Exactly solvable pieces for the spin-2 Heisenberg model on the doubled CdSO₄ net, J = (1, 1/2, 1/2)

Spins 2 sit on the infinite doubled CdSO₄ net (two copies, or layers, joined site by site). Its 3D cell has four sites (A1 to A4), and A1(1,0,0) is A1 shifted by (1,0,0) cells. Each cell's ten bonds form three symmetry classes:
class 1, J₁ = 1: A1–A1(1,0,0), A2–A2(0,1,0), A3–A3(0,1,0), A4–A4(1,0,0) (in a layer, making chains)
class 2, J₂ = 1/2: A1–A2, A1–A2(0,0,1), A3–A4, A3–A4(0,0,−1) (in a layer, making chains)
class 3, J₃ = 1/2: A1–A4, A2–A3 (rungs, making dimers)
H = Σ J Sᵢ·Sⱼ counts each bond once, with ħ = 1. Bound the ground-state energy per site, e.

Decimal bounds are rounded outwards (lower ones down, upper ones up). Gaps and percentages come from the printed numbers.

Let cₖ be the mean of ⟨S·S⟩ over class k. The classes have 1, 1 and 1/2 bonds per site, so e = c₁ + (1/2)c₂ + (1/4)c₃. An operator inequality on a small piece, averaged over its symmetry copies, constrains c₁, c₂ and c₃ in any state. Minimizing e under such constraints gives a lower bound. A piece's sites are numbered as listed, and a sum of spins shares its letter with its quantum number.

Single bonds allow −6 ≤ c₁, c₂, c₃ ≤ 4, so e ≥ −21/2, with the optimum c = (−6, −6, −6).

Stars.
(a) On the three-arm star {A1, A4, A1(1,0,0), A1(−1,0,0)}, K = S₂+S₃+S₄ and T = S₁+K give S₁·K = (1/2)T(T+1) − (1/2)K(K+1) − 3, with minimum −14 at (K, T) = (6, 4) (next −12 at (5, 3), then −10 at (4, 2)). Its bonds 1–3, 1–4 (class 1) and 1–2 (class 3) give 2c₁ + c₃ ≥ −14, which the last optimum's −18 violates.
(b) On the four-arm star {A1, A2, A1(1,0,0), A1(−1,0,0), A2(0,0,1)}, K = S₂+S₃+S₄+S₅ and T = S₁+K give S₁·K = (1/2)T(T+1) − (1/2)K(K+1) − 3, with minimum −18 at (K, T) = (8, 6) (next −16 at (7, 5), then −14 at (6, 4)). Its bonds 1–3, 1–4 (class 1) and 1–2, 1–5 (class 2) give 2c₁ + 2c₂ ≥ −18, which the last optimum's −24 violates.
By (a) and (b), e = (1/4)(2c₁ + c₃) + (1/4)(2c₁ + 2c₂) ≥ −7/2 − 9/2 = −8, now at c = (−5, −4, −4).

Complete multipartite pieces.
(c) On the square {A1, A3, A2, A4} (opposite corners first), K = S₁+S₂, L = S₃+S₄ and T = K+L give K·L = (1/2)T(T+1) − (1/2)L(L+1) − (1/2)K(K+1), with minimum −20 at (K, L, T) = (4, 4, 0) (next −19 at (4, 4, 1)). Its bonds 1–3, 2–4 (class 2) and 1–4, 2–3 (class 3) give 2c₂ + 2c₃ ≥ −20, which the last optimum's −16 satisfies.
They gain nothing, as c = (−5, −4, −4) still satisfies both inequalities kept for these pieces. The other is 2c₁ + 2c₃ ≥ −20, from equal weights on the square {A1, A4(1,0,0), A4, A1(1,0,0)} (opposite corners first).

Trial states give upper bounds.
Put A2 and A4 down and A1 and A3 up, reversing with each step along the first or second axis. Then 4 of 4, 4 of 4 and 2 of 2 bonds are antiparallel, so c = (−4, −4, −4) and e ≤ −7.
On each antiparallel bond, with i up and j down, now apply exp(−2iθ SˣᵢSʸⱼ), and write s = sin θ, u = cos θ. These gates commute, and a partner of spin S shortens a site's mean spin by u^(2S). Summing 2S over a site's partners gives m = 20. With g = uᵐ⁻¹, a gated bond's ⟨S·S⟩ is multiplied by gᵢgⱼ + s(gᵢ + gⱼ):
  c₁ = −4u³⁸ − 8su¹⁹
  c₂ = −4u³⁸ − 8su¹⁹
  c₃ = −4u³⁸ − 8su¹⁹
At s = 0.05, c ≈ (−4.2048, −4.2048, −4.2048) and e ≤ −7.3584.

Each row keeps the pieces above it, except in the last column. Gaps run from the exact fractions above to the −7.3584 of the gated state, relative to its magnitude.
pieces added | inequalities kept for these pieces (the strongest for each left side) | e ≥ | gap | e ≥ from these and single bonds
single bonds | 6 | −10.5000 | 43% | −10.5000
stars | 13 | −8.0000 | 8.7% | −8.0000
complete multipartite pieces | 2 | −8.0000 | 8.7% | −10.0000
The last column also rests on:
  for complete multipartite pieces, e = c₁ + (1/4)c₂ + (1/8)(2c₂ + 2c₃) ≥ −6 − 3/2 − 5/2 = −10
Of the inequalities kept in all rows together, eleven aren't printed above, as no bound in the table needs them.

So −8.0000 ≤ e ≤ −7.3584. The gated state leaves slack 1.3856 in (a) and 1.1808 in (b). Multiplied by 1/4 and 1/4, that is 54% and 46% of the gap of 0.6416. With e ≤ −7.3584, single bonds and the lettered inequalities force c₁ ≤ −3.477; −5.523 ≤ c₂ ≤ −1.716; c₃ ≤ 0.567.

Varying J₂ alone also uses:
  2c₁ ≥ −10, from equal weights on the two-arm star {A1, A1(1,0,0), A1(−1,0,0)}
  2c₂ + c₃ ≥ −14, from equal weights on the three-arm star {A1, A2, A4, A2(0,0,1)}
  c₁ + 2c₂ ≥ −14, from equal weights on the three-arm star {A1, A2, A1(1,0,0), A2(0,0,1)}
  2c₁ + 2c₂ + c₃ ≥ −22, from equal weights on the five-arm star {A1, A2, A4, A1(1,0,0), A1(−1,0,0), A2(0,0,1)}
The bound is then a broken line:
J₂ | optimal c | e ≥
0 to 1 | (−5, −4, −4) | −6 − 4J₂
1 to 2 | (−4, −5, −4) | −5 − 5J₂